Band bottom of a rectangular array of antidots with plane group pg

A particle in the infinite continuum has H = −∇²/(4π²) + V. The cell is spanned by perpendicular vectors of lengths 1 and 1.5. With centres in fractional coordinates, V = 1.5 in discs of radius 0.09 centred at (0.3, 0.8) and (0.7, 0.3); V = 1.5 in discs of radius 0.18 centred at (0.1, 0.1) and (0.9, 0.6); and V = 0 elsewhere. Bound its least energy E₀.

Bounds are rounded outwards (lower ones down, upper ones up), and each term in a sum's upper bound is rounded up. Percentage widths come from the printed numbers.

The discs fill f = 2×π×0.09²/1.5 ≈ 0.033929 and 2×π×0.18²/1.5 ≈ 0.135717 of the cell. So ⟨V⟩ ≈ 0.254469, its variance is σ² ≈ 0.31695, and 0 ≤ E₀ ≤ 0.2545. Wave vectors are listed in the reciprocal basis, so exp(2πi G·r) is periodic for integers G = (h, j), and |G|² = h² + (4/9)j². The ground state is periodic, and every wave but the constant has kinetic energy t = |G|² ≥ 4/9. Temple's bound is ⟨V⟩ − σ²/(4/9 − ⟨V⟩) ≥ −1.42, no better than min V. Capping all those t at 4/9 lowers H to 4/9 + V minus 4/9 times the projector on the constant. So E is a lower bound if 4/9 + V − E is positive, with harmonic mean at least 4/9. At E = 0.06 that mean is 1/(0.033929/(4/9 + 1.44) + 0.135717/(4/9 + 1.44) + 0.830354/(4/9 − 0.06)) ≈ 0.44446.

The Fourier coefficients are V(G) = Σ V f F S, where F = 2J₁(x)/x at x = 2π|G| × radius, and S is the mean of exp(−2πi G·r) over the centres. Let w sum |V(G)|² over a set of equivalent G, so that by Parseval the w total σ². Among the first shells, it vanishes for (0, 1) and (0, 3). Off the constant, H ≥ t, so by the Schur complement any E below 4/9 with Σ w/(t − E) ≤ ⟨V⟩ − E is a lower bound. Try E = 0.1216, with F and w calculated from unrounded values:

G | count | t | x | F | S | w | w/(t − 0.1216) ≤
(1, 0) | 2 | 1 | 0.57, 1.13 | 0.961, 0.848 | −0.309, 0.809 | 0.031062 | 0.03537
(1, 1) | 4 | 13/9 | 0.68, 1.36 | 0.943, 0.786 | 0.905 − 0.294i, −0.345 − 0.476i | 0.03312 | 0.02504
(0, 2) | 2 | 16/9 | 0.75, 1.51 | 0.931, 0.741 | −0.809 + 0.588i, 0.309 − 0.951i | 0.02692 | 0.01626
(1, 2) | 4 | 25/9 | 0.94, 1.88 | 0.893, 0.617 | 0.25 − 0.182i, 0.25 − 0.769i | 0.05132 | 0.01933
(2, 0) | 2 | 4 | 1.13, 2.26 | 0.848, 0.483 | −0.809, 0.309 | 4.12×10⁻⁵ | 0.00002
(2, 1) | 4 | 40/9 | 1.19, 2.38 | 0.833, 0.439 | −0.559 + 0.182i, −0.559 − 0.769i | 0.03663 | 0.00848

The remaining 0.13786, or 43% of σ², has t ≥ 5 and adds at most 0.02826. The total, 0.13276, is under ⟨V⟩ − E ≥ 0.13286, so E₀ ≥ 0.1216, which beats 0.06.

Now keep all waves below t = Λ, and write [g] for a function's matrix in them. Schur's bound subtracts ([V²] − [V]²)/(Λ − E) from [V]. Capping the kinetic energy at Λ replaces [V] by [1/(Λ + V − E)]⁻¹ − Λ + E, since a positive g is at least [1/g]⁻¹. Either way, E is a lower bound if t plus that matrix has no eigenvalue below E.

waves | Λ | Ritz (upper) | Schur | capped | width/(⟨V⟩ − E₀) | time
1 | 4/9 | 0.26 | −0.23 | 0.06 | 259% | 3 ms
9 | 16/9 | 0.206 | 0.093 | 0.137 | 89% | 4 ms
27 | 52/9 | 0.182 | 0.167 | 0.169 | 17% | 5 ms
65 | 136/9 | 0.1783 | 0.1750 | 0.1752 | 4.0% | 11 ms
199 | 388/9 | 0.17729 | 0.17665 | 0.17667 | 0.80% | 0.1 s
599 | 128 | 0.17712 | 0.17699 | 0.17700 | 0.16% | 1.9 s

So 0.17700 ≤ E₀ ≤ 0.17712. The table's percentages take ⟨V⟩ − E₀ as 0.077349. From 65 waves on, the width falls about as Λ^−1.5. The Ritz state has kinetic energy 0.055, and 2.6% and 5.6% of its weight in the two sets of discs, which fill 3.4% and 14%.

Second-order perturbation theory has Σw/t ≈ 0.03106 + 0.02293 + 0.01514 + 0.01848 + 0.00001 + 0.00824, plus at most 0.02758. Its energy, in [0.1310, 0.1587], is provably too low.

At other strengths:

V scaled by | ⟨V⟩ | capped, one wave | E₀ from 199 waves
−1 | −0.2545 | −1.1536 | [−0.4113, −0.4098]
0.25 | 0.0636 | 0.0360 | [0.05741, 0.05748]
1 | 0.2545 | 0.0600 | [0.17667, 0.17729]
4 | 1.0179 | 0.0709 | [0.3657, 0.3701]